Ground-state bootstrap of a ring of quartic oscillators with one diagonal

On the whole of ℝ⁴, with ħ = 1, H = ½(p_x² + p_y² + p_z² + p_w²) + V and
  V = (x² + y² + z² + w²) + 0.5(x⁴ + y⁴ + z⁴ + w⁴) + 0.5(xw + xy + xz + yz + zw) + (x + y + z + w).
Bound the ground energy E₀ on both sides.

Bounds, including derived ones, are rounded outwards (lower ones down, upper ones up). Widths, growth factors and percentages come from the printed numbers, and keep two significant digits.

Expanded, V = 0.5x⁴ + 0.5y⁴ + 0.5z⁴ + 0.5w⁴ + x² + 0.5xy + 0.5xz + 0.5xw + y² + 0.5yz + z² + 0.5zw + w² + x + y + z + w. The ground state is invariant under (y, w) → (w, y) and (x, z) → (z, x). The partial derivatives of V are
  V_x = 2x³ + 2x + 0.5y + 0.5z + 0.5w + 1
  V_y = 2y³ + 0.5x + 2y + 0.5z + 1
  V_z = 2z³ + 0.5x + 0.5y + 2z + 0.5w + 1
  V_w = 2w³ + 0.5x + 0.5z + 2w + 1
Stationarity, ⟨[H, O]⟩ = 0, gives
  O = xp_x: ⟨p_x²⟩ = 2⟨x⁴⟩ + 2⟨x²⟩ + 0.5⟨xy⟩ + 0.5⟨xz⟩ + 0.5⟨xw⟩ + ⟨x⟩
  O = yp_y: ⟨p_y²⟩ = 2⟨y⁴⟩ + 0.5⟨xy⟩ + 2⟨y²⟩ + 0.5⟨yz⟩ + ⟨y⟩
  O = p_x: 2⟨x³⟩ + 2⟨x⟩ + 0.5⟨y⟩ + 0.5⟨z⟩ + 0.5⟨w⟩ + 1 = 0
  O = p_y: 2⟨y³⟩ + 0.5⟨x⟩ + 2⟨y⟩ + 0.5⟨z⟩ + 1 = 0
  O = xp_y − yp_x: −2⟨x³y⟩ + 2⟨xy³⟩ + 0.5⟨x²⟩ + 0.5⟨xz⟩ − 0.5⟨y²⟩ − 0.5⟨yz⟩ − 0.5⟨yw⟩ + ⟨x⟩ − ⟨y⟩ = 0
  O = xp_w − wp_x: −2⟨x³w⟩ + 2⟨xw³⟩ + 0.5⟨x²⟩ + 0.5⟨xz⟩ − 0.5⟨yw⟩ − 0.5⟨zw⟩ − 0.5⟨w²⟩ + ⟨x⟩ − ⟨w⟩ = 0
So E₀ = ⟨ε⟩, with ε = 1.5x⁴ + 1.5y⁴ + 1.5z⁴ + 1.5w⁴ + 2x² + xy + xz + xw + 2y² + yz + 2z² + zw + 2w² + 1.5x + 1.5y + 1.5z + 1.5w.

Every state has ⟨O†O⟩ ≥ 0, and the ground state also has ⟨O†[H, O]⟩ ≥ 0, as O cannot lower its energy. For O = ∂_x + W, with a polynomial W, these are ⟨P⟩ ≥ 0 and ⟨N⟩ ≥ 0, where
  P = xV_x + W² − W_x, N = ½V_xx − 2WV_x + 0.5|∇W|², and likewise in the other variables.

From above:
  O = ∂_x + 2.2x: N₁ = −8.8x⁴ − 5.8x² − 2.2xy − 2.2xz − 2.2xw − 4.4x + 3.42
  O = ∂_y + 2.2y: N₂ = −8.8y⁴ − 2.2xy − 5.8y² − 2.2yz − 4.4y + 3.42
  O = ∂_z + 2.2z: N₃ = −8.8z⁴ − 2.2xz − 2.2yz − 5.8z² − 2.2zw − 4.4z + 3.42
  O = ∂_w + 2.2w: N₄ = −8.8w⁴ − 2.2xw − 2.2zw − 5.8w² − 4.4w + 3.42
  −ε − 0.25N₁ − 0.25N₂ − 0.25N₃ − 0.25N₄ + 0.11V_x + 0.13V_y + 0.11V_z + 0.13V_w = 0.7x⁴ + 0.7y⁴ + 0.7z⁴ + 0.7w⁴ + 0.22x³ + 0.26y³ + 0.22z³ + 0.26w³ − 0.55x² + 0.1xy + 0.1xz + 0.1xw − 0.55y² + 0.1yz − 0.55z² + 0.1zw − 0.55w² + 0.005x − 0.03y + 0.005z − 0.03w − 2.94
This is −3.6 plus a sum of squares, whose exact Gram matrix has size 10.
Hence E₀ ≤ 3.6.

Give weight 1 to x, y, z and w and weight 2 to each momentum. Both conditions, for all O up to a total weight, and stationarity, for products of two such O, form a semidefinite program in the moments. Its least and greatest ⟨H⟩ bound E₀, and its duals are checked exactly. The width between the bounds is relative to the zero-point energy, E₀ − min V ≈ 3.52.

constraints | free moments | lower | upper | width | seconds
⟨V⟩ with position moments only | 29 | −0.6054 | none | — | 0.03
weight 2, without ⟨O†[H, O]⟩ ≥ 0 | 26 | 2.62 | none | — | 0.04
weight 2 (19 operators) | 40 | 2.62 | 3.43 | 0.23 | 0.07
weight 3 (55 operators) | 140 | 2.9113 | 2.931 | 0.0056 | 1
weight 4 (140 operators) | 332 | 2.9135714 | 2.91373 | 4.5×10⁻⁵ | 36

Trial states give E₀ ≤ 2.935 (Hartree product) and E₀ ≤ 2.9135767 (15 oscillator states a variable). The bootstrap's upper bound passes the first at weight 3.

With constraints left out at weight 3, each bound's distance from the opposite end of the best interval, [2.9135714, 2.9135767], grows by the factor in brackets:

restriction | lower | upper
momenta appear in no product | 2.9054 (×3.6) | 3.40 (×28)
no O above weight 2 mixes variables | 2.9110 (×1.1) | 2.932 (×1.1)
⟨O†O⟩ only without momenta | 1.33 (×700) | 3.34 (×24)
⟨O†[H, O]⟩ ≥ 0 only to weight 2, stationarity kept | 2.62 (×130) | 3.43 (×30)
no O of weight 3 acts on x or z | 2.76 (×67) | 3.18 (×15)

The same constraints bound other means. The further columns are uncertified.

mean of | certified at weight 3 | a loose optimum at weight 2, without ⟨O†[H, O]⟩ ≥ 0 | Hartree product state
x | [−0.1934, −0.1891] | −0.18 | −0.19
y | [−0.2298, −0.2252] | −0.21 | −0.23
x² | [0.2995, 0.3039] | 0.34 | 0.30
y² | [0.3115, 0.3157] | 0.35 | 0.31
xy | [0.0256, 0.0281] | 0.013 | 0.043
yw | [0.0534, 0.0569] | 0.051 | 0.052
x⁴ | [0.2518, 0.2594] | 0.15 | 0.25
p_x² | [0.9574, 0.9657] | 0.83 | 0.96

The covariance of x and y is in [−0.0189, −0.0144], so they are anticorrelated. A Gaussian with variances 0.26, 0.26, 0.26 and 0.26, centred at (−0.19, −0.22, −0.19, −0.22), gives E₀ ≤ 2.9548, above the best upper bound by 1.2% of the zero-point energy. The harmonic approximation min V + ½Σω, with min V ≈ −0.605 and ω ≈ 1.33, 1.37, 1.64, 1.95, gives 2.54, which is provably too low.